Anticommutation bounds for the Γ model on a 14-site fragment of the square lattice

With Pauli matrices X, Y, Z on 14 sites, H is the sum of
YᵢZⱼ + ZᵢYⱼ on i–j = 2–5, 3–6, 7–8, 9–10, 13–14
XᵢZⱼ + ZᵢXⱼ on i–j = 1–2, 8–12, 9–13, 10–11
XᵢYⱼ + YᵢXⱼ on i–j = 3–4, 5–7, 6–11, 8–9, 10–14, 12–13
Bound its lowest eigenvalue E₀.

Bounds, including those on the stars' eigenvalues, are rounded outwards (lower ones down, upper ones up). Percentages come from the printed bounds.

The 30 terms alone give E₀ ≥ −30×1 = −30. If strings P anticommute in pairs, (Σ cP)² = Σ c². Split H into such groups, and add up their minima:
  Y₂Z₅ + X₁Z₂ ≥ −√2
  Z₂Y₅ + Z₁X₂ ≥ −√2
  Y₃Z₆ + X₃Y₄ ≥ −√2
  Z₃Y₆ + Y₃X₄ ≥ −√2
  Y₇Z₈ + X₈Z₁₂ + Y₈X₉ ≥ −√3
  Z₇Y₈ + Z₈X₁₂ + X₈Y₉ ≥ −√3
  Y₉Z₁₀ + X₁₀Z₁₁ + Y₁₀X₁₄ ≥ −√3
  Z₉Y₁₀ + Z₁₀X₁₁ + X₁₀Y₁₄ ≥ −√3
  Y₁₃Z₁₄ + X₉Z₁₃ + Y₁₂X₁₃ ≥ −√3
  Z₁₃Y₁₄ + Z₉X₁₃ + X₁₂Y₁₃ ≥ −√3
  the 4 terms left, one by one, ≥ −4
So E₀ ≥ −4×√2 − 6×√3 − 4×1 ≥ −20.050.

Halving some terms between two groups does better:
  0.5Y₂Z₅ + X₁Z₂ ≥ −√1.25
  0.5Y₂Z₅ + Y₅X₇ ≥ −√1.25
  0.5Z₂Y₅ + Z₁X₂ ≥ −√1.25
  0.5Z₂Y₅ + X₅Y₇ ≥ −√1.25
  0.5Y₃Z₆ + X₆Y₁₁ ≥ −√1.25
  0.5Y₃Z₆ + Y₆X₁₁ ≥ −√1.25
  0.5Z₃Y₆ + X₃Y₄ ≥ −√1.25
  0.5Z₃Y₆ + Y₃X₄ ≥ −√1.25
  Y₇Z₈ + X₈Z₁₂ + Y₈X₉ ≥ −√3
  Z₇Y₈ + Z₈X₁₂ + X₈Y₉ ≥ −√3
  Y₉Z₁₀ + X₁₀Z₁₁ + Y₁₀X₁₄ ≥ −√3
  Z₉Y₁₀ + Z₁₀X₁₁ + X₁₀Y₁₄ ≥ −√3
  Y₁₃Z₁₄ + X₉Z₁₃ + Y₁₂X₁₃ ≥ −√3
  Z₁₃Y₁₄ + Z₉X₁₃ + X₁₂Y₁₃ ≥ −√3
So E₀ ≥ −8×√1.25 − 6×√3 ≥ −19.337.

Or split H into stars, each with half of each of one site's bonds. Their lowest eigenvalues are at least −1 for {1,4}, −1.367 for {2,3,5,6,7,11,12,14} and −1.708 for {8,9,10,13}, so E₀ ≥ −19.768.

From above, take a stabilizer state with X₁Z₂ = Z₁X₂ = X₃Y₄ = Y₃X₄ = X₅Y₇ = Y₅X₇ = X₆Y₁₁ = Y₆X₁₁ = X₈Y₉ = Y₈X₉ = X₁₀Y₁₄ = Y₁₀X₁₄ = X₁₂Y₁₃ = Y₁₂X₁₃ = −1. The other 16 terms average 0, as each anticommutes with one of these (Y₂Z₅ with X₁Z₂, Z₂Y₅ with Z₁X₂, Y₃Z₆ with X₃Y₄, Z₃Y₆ with X₃Y₄, Y₇Z₈ with Y₅X₇, Z₇Y₈ with X₅Y₇, Y₉Z₁₀ with Y₈X₉, Z₉Y₁₀ with X₈Y₉, …). So E₀ ≤ −14×1 = −14.

A Lanczos vector on 16,384 states certifies E₀ ≤ −17.10763. Relative to that upper bound, the groups are 13% off, the stars 16% and the stabilizer state 18%. A moment bound minimizes ⟨H⟩ requiring only ⟨O†O⟩ ≥ 0, for O in the span of 1 and:
  the 42 single Paulis (819 moments after symmetry, 0.3 s): no gain over −30
  the 30 terms, knowing only which anticommute (Lovász): E₀ ≥ −19.288, 13% off
  the terms, with their true products (405 moments, 0.1 s): E₀ ≥ −19.288, 13% off

Uncertified means of each type of term:
term | Lovász | last relaxation | a ground state
YZ | −0.541 | −0.541 | −0.410
ZY | −0.541 | −0.541 | −0.361
XZ | −0.638 | −0.638 | −0.590
ZX | −0.638 | −0.638 | −0.603
XY | −0.731 | −0.731 | −0.707
YX | −0.731 | −0.731 | −0.707